An organic radical with 5 nuclei, in a field

An electron spin 1/2 has H = 70 Sᶻ + Σ A S·I (model values, MHz) with 2 × ¹⁹F (I = 1/2, A = 40), 2 × ²H (I = 1, A = 4) and 1 × ¹³C (I = 1/2, A = −50). Bound the lowest energy E at M = Sᶻ + Σ Iᶻ = −2, 0 and 1.

Bounds are rounded outwards (lower ones down, upper ones up), and the pieces' minima and the coefficients in Hψ/ψ are rounded down. Gains and percentages come from the printed bounds.

A star of bonds has no sign problem, so by Perron–Frobenius each group's total spin K is maximal in the lowest state, K = (1, 2, 1/2). Give each a piece A S·K + βSᶻ − μm, with m = Sᶻ + Kᶻ. These sum to H − μM if Σβ = 70 + 2μ, and then E ≥ μM + the sum of their minima. Their lower Breit–Rabi levels are −A/4 − μm − ½√(A²(K+½)² + 2Aβm + β²), or AK/2 ± β/2 − μm in the stretched states m = ±(K+½). With μ = 0, β = (64, 6, 0) gives E ≥ −60.636 − 8.212 − 12.500 = −81.348 at every M.

Barta's bound is E ≥ min Hψ/ψ for any ψ > 0, with the off-diagonal elements made negative. View a group as 2K qubits with n up, and take ψ = Π zⁿ. To the diagonal energy, flip-flops add −Σ|A|z(2K − n)/2 with the electron up, and −Σ|A|n/(2z) with it down.

M = −2. The basis state Sᶻ = −1/2, Kᶻ = (1, −2, −1/2) gives E ≤ −(70 + 40×1 − 4×2 + 50×1/2)/2 = −63.5. With μ = −15.4 the minima are:
  A = 40, β = 70, at m = 1/2: −10 + 7.7 − ½√(60² + 2800 + 70²) ≥ −55.451
  A = 4, β = −6, at m = −5/2 (stretched): 4 + 3 − 38.5 ≥ −31.500
  A = −50, β = −24.8, at m = −1 (stretched): −12.5 + 12.4 − 15.4 ≥ −15.500
So E ≥ −55.451 − 31.500 − 15.500 + 30.8 = −71.651. With z = (2, 0.072, 1), Hψ/ψ is at least:
  electron up, Σn = 1: −82.076 + 60n₁ + 2.144n₂, least at (0, 0, 1): −82.076
  electron down, Σn = 2: −23.5 − 30n₁ − 29.778n₂, least at (2, 0, 0): −83.5
So E ≥ −83.5 by Barta. Diagonalizing 8 states certifies [−71.5758, −71.5757], with ⟨Kᶻ⟩ ≈ (0.89, −2.00, −0.47).

M = 0. The basis state Sᶻ = −1/2, Kᶻ = (1, 0, −1/2) gives E ≤ −(70 + 40×1 + 50×1/2)/2 = −67.5. With μ = −2 the minima are:
  A = 40, β = 54.9, at m = 1/2: −10 + 1 − ½√(60² + 2196 + 54.9²) ≥ −55.931
  A = 4, β = 15, at m = −1/2: −1 − 1 − ½√(10² − 60 + 15²) ≥ −10.140
  A = −50, β = −3.9, at m = 0: 12.5 − ½√(50² + 3.9²) ≥ −12.576
So E ≥ −55.931 − 10.140 − 12.576 = −78.647. With z = (2.07, 2.07, 1), Hψ/ψ is at least:
  electron up, Σn = 3: −100.86 + 61.4n₁ + 6.14n₂, least at (0, 2, 1): −88.58
  electron down, Σn = 4: −23.5 − 29.662n₁ − 2.967n₂, least at (2, 2, 0): −88.758
So E ≥ −88.758 by Barta. Diagonalizing 12 states certifies [−75.2402, −75.2401], with ⟨Kᶻ⟩ ≈ (0.90, 0.002, −0.47).

M = 1. The basis state Sᶻ = −1/2, Kᶻ = (1, 1, −1/2) gives E ≤ −(70 + 40×1 + 4×1 + 50×1/2)/2 = −69.5. With μ = −1.3 the minima are:
  A = 40, β = 58, at m = 1/2: −10 + 0.65 − ½√(60² + 2320 + 58²) ≥ −57.527
  A = 4, β = 12, at m = 3/2: −1 + 1.95 − ½√(10² + 144 + 12²) ≥ −8.899
  A = −50, β = −2.6, at m = 0: 12.5 − ½√(50² + 2.6²) ≥ −12.534
So E ≥ −57.527 − 8.899 − 12.534 − 1.3 = −80.26. With z = (2.16, 3.75, 1), Hψ/ψ is at least:
  electron up, Σn = 4: −117.9 + 63.2n₁ + 9.5n₂, least at (0, 3, 1): −89.4
  electron down, Σn = 5: −23.5 − 29.26n₁ − 2.534n₂, least at (2, 3, 0): −89.622
So E ≥ −89.622 by Barta. Diagonalizing 11 states certifies [−76.9426, −76.9425], with ⟨Kᶻ⟩ ≈ (0.91, 1.00, −0.47).

Each bound's distance from the upper end of E's enclosure, relative to that end's gain below the basis state. The last two bounds optimize a log ψ that is quadratic in the n's:
M | gain | pieces | Barta | quadratic, lower | quadratic, upper
−2 | 8.0757 | 0.93% | 148% | −71.5758 (<0.01%) | −71.5757 (<0.01%)
0 | 7.7401 | 44% | 175% | −75.96 (9.3%) | −75.2356 (0.058%)
1 | 7.4425 | 45% | 170% | −77.60 (8.8%) | −76.9393 (0.043%)